Ground-state bootstrap of an anharmonic well in a magnetic field

A spinless particle of unit mass and charge moves in ℝ², with ħ = 1, in a uniform field B = 3 across the plane. H = ½(p − A)² + V, with A = ½B(−y, x) and
  V = 0.25(x² + y²) + (x² + y²)² − 0.25x²y² + 2(x³ − 3xy²) − 0.5x.
Bound the ground energy E₀ on both sides.

Bounds, including those on V and trial energies, are rounded outwards (lower ones down, upper ones up). Widths, growth factors and percentages come from the printed numbers, and keep two significant digits.

Expanded,
  H = 0.5p_x² + 0.5p_y² − 1.5xp_y + 1.5yp_x + x⁴ + 1.75x²y² + y⁴ + 2x³ − 6xy² + 1.375x² + 1.375y² − 0.5x.
Means are averaged over the symmetry y → −y with complex conjugation. The equations of motion are
  i[H, x] = p_x + 1.5y
  i[H, y] = p_y − 1.5x
  i[H, p_x] = 1.5p_y − 4x³ − 3.5xy² − 6x² + 6y² − 2.75x + 0.5
  i[H, p_y] = −1.5p_x − 3.5x²y − 4y³ + 12xy − 2.75y
and stationarity gives
  O = y: ⟨p_y⟩ − 1.5⟨x⟩ = 0
  O = p_x: 1.5⟨p_y⟩ − 4⟨x³⟩ − 3.5⟨xy²⟩ − 6⟨x²⟩ + 6⟨y²⟩ − 2.75⟨x⟩ + 0.5 = 0
  O = xy: ⟨xp_y⟩ + ⟨yp_x⟩ − 1.5⟨x²⟩ + 1.5⟨y²⟩ = 0
  O = xp_x: ⟨p_x²⟩ + 1.5⟨xp_y⟩ + 1.5⟨yp_x⟩ − 4⟨x⁴⟩ − 3.5⟨x²y²⟩ − 6⟨x³⟩ + 6⟨xy²⟩ − 2.75⟨x²⟩ + 0.5⟨x⟩ = 0
  O = yp_y: ⟨p_y²⟩ − 1.5⟨xp_y⟩ − 1.5⟨yp_x⟩ − 3.5⟨x²y²⟩ − 4⟨y⁴⟩ + 12⟨xy²⟩ − 2.75⟨y²⟩ = 0
No operator lowers the ground energy, so ⟨O†[H, O]⟩ ≥ 0:
  O = x − iy: −⟨xp_y⟩ + ⟨yp_x⟩ + 1.5⟨x²⟩ + 1.5⟨y²⟩ + 1 ≥ 0
  O = p_x + ip_y: −1.5⟨p_x²⟩ − 1.5⟨p_y²⟩ + 4⟨x³p_y⟩ − 3.5⟨x²yp_x⟩ + 3.5⟨xy²p_y⟩ − 4⟨y³p_x⟩ + 6⟨x²p_y⟩ + 12⟨xyp_x⟩ − 6⟨y²p_y⟩ + 2.75⟨xp_y⟩ − 2.75⟨yp_x⟩ − 0.5⟨p_y⟩ + 7.75⟨x²⟩ + 7.75⟨y²⟩ + 2.75 ≥ 0
  O = p_x − ip_y: 1.5⟨p_x²⟩ + 1.5⟨p_y²⟩ − 4⟨x³p_y⟩ + 3.5⟨x²yp_x⟩ − 3.5⟨xy²p_y⟩ + 4⟨y³p_x⟩ − 6⟨x²p_y⟩ − 12⟨xyp_x⟩ + 6⟨y²p_y⟩ − 2.75⟨xp_y⟩ + 2.75⟨yp_x⟩ + 0.5⟨p_y⟩ + 7.75⟨x²⟩ + 7.75⟨y²⟩ + 2.75 ≥ 0
  O = p_x − ix: −⟨p_x²⟩ + 1.5⟨xp_y⟩ − 1.5⟨yp_x⟩ − 4⟨x⁴⟩ − 3.5⟨x²y²⟩ − 6⟨x³⟩ + 6⟨xy²⟩ + 3.25⟨x²⟩ + 1.75⟨y²⟩ + 6.5⟨x⟩ + 1.875 ≥ 0
  O = p_y − iy: −⟨p_y²⟩ + 1.5⟨xp_y⟩ − 1.5⟨yp_x⟩ − 3.5⟨x²y²⟩ − 4⟨y⁴⟩ + 12⟨xy²⟩ + 1.75⟨x²⟩ + 3.25⟨y²⟩ − 6⟨x⟩ + 1.875 ≥ 0
Products of x and p are Weyl-ordered.

The lowest Landau level and V ≥ −1.751, which a sum of squares proves, give E₀ ≥ −0.251. With mixed moments, H equals 0.7 + v†Gv, where the positive pivots of G's Gaussian elimination show that it is a sum of squares:
  v = (p_y, ip_x, y², ixy, x², iy, x, 1), G = [0.5, −0.3001, 0, 0.7817, 0, −1.12, −0.75, 0; −0.3001, 0.5, −0.3296, 0, 0.5027, 0.75, 1.235, −0.3026; 0, −0.3296, 1, −0.483, −0.1617, −0.0802, −1.245, −0.6211; 0.7817, 0, −0.483, 2.0734, 0.7378, −1.755, −0.0203, −0.4452; 0, 0.5027, −0.1617, 0.7378, 1, 0.1215, 1, −0.991; −1.12, 0.75, −0.0802, −1.755, 0.1215, 2.6172, 1.871, −0.0724; −0.75, 1.235, −1.245, −0.0203, 1, 1.871, 3.357, −0.13815; 0, −0.3026, −0.6211, −0.4452, −0.991, −0.0724, −0.13815, 1.655], pivots ≈ 0.50, 0.32, 0.66, 0.16, 0.018, 0.0040, 0.017, 0.036
So E₀ ≥ 0.7.

By themselves, squares O†O with O above weight 2 add nothing, since their leading terms can't cancel. They count in the rows that impose both ⟨O†O⟩ ≥ 0 and ⟨O†[H, O]⟩ ≥ 0. The weights are 1 for x and y and 2 for each momentum. The table has the least and greatest ⟨H⟩ that the constraints allow, for all O up to a weight, from exactly checked semidefinite duals. The width between them is relative to E₀ − min V ≈ 3.51.

constraints | free moments | lower | upper | width | seconds
squares only | 16 | 0.75 | none | — | 0.02
both, weight 2 | 13 | 0.75 | 2.76 | 0.57 | 0.04
both, weight 3 | 27 | 1.713 | 2.12 | 0.12 | 0.1
both, weight 4 | 43 | 1.7626 | 1.844 | 0.023 | 0.5
both, weight 5 | 70 | 1.7642204 | 1.76506 | 2.4×10⁻⁴ | 3
both, weight 6 | 99 | 1.76422891 | 1.7642316 | 7.7×10⁻⁷ | 17

A trial state with 46 oscillator states a mode gives E₀ ≤ 1.76422900. With constraints left out at weight 5, each bound's distance from the opposite end of the best interval, [1.76422891, 1.76422900], grows by the factor in brackets:

restriction | lower | upper
momenta appear in no product | 1.66 (×12000) | 2.39 (×750)
no product of two momenta | 1.7630 (×140) | 1.89 (×150)
no O above weight 2 mixes variables | 1.712 (×6100) | 2.03 (×320)
⟨O†[H, O]⟩ ≥ 0 only to weight 4, stationarity kept | 1.7626 (×190) | 1.844 (×96)
⟨O†O⟩ only to weight 4 | 1.76410 (×15) | 1.786 (×26)

With ⟨H⟩ at most the trial state's energy, the constraints bound other means, beside uncertified values.

mean of | certified at weight 5 | an optimum with squares only
L = xp_y − yp_x | [0.62635, 0.62669] | 2.54
x² + y² | [0.83876, 0.83896] | 2.09
x | [0.32359, 0.32373] | 0.61
x² − y² | [−0.23246, −0.23232] | −0.85
(x² + y²)² | [1.40710, 1.40757] | 4.56

The trial states (x + iy)ᵐ exp(−(x² + y²)/4v) have energies
  m = 0: 0.25/v + 2.75v + 7.75v² ≤ 2.110 at v = 0.21
  m = 1: 0.5/v − 1.5 + 5.5v + 23.25v² ≤ 3.016 at v = 0.19
At B = 0, weight 5 and a trial state put the ground energy in [1.234614, 1.234624], so the diamagnetic shift is in [0.5296049, 0.5296150]. Keeping the zero-field state adds B²⟨x² + y²⟩/8 ≈ 0.965, which is 82% above the shift's upper bound. In other fields, at weight 5:

B | E₀ | ⟨xp_y − yp_x⟩
1.5 | [1.37874, 1.37917] | [0.2605, 0.2611]
4.5 | [2.2928, 2.2968] | [1.293, 1.316]
6 | [2.880, 2.898] | [2.51, 2.72]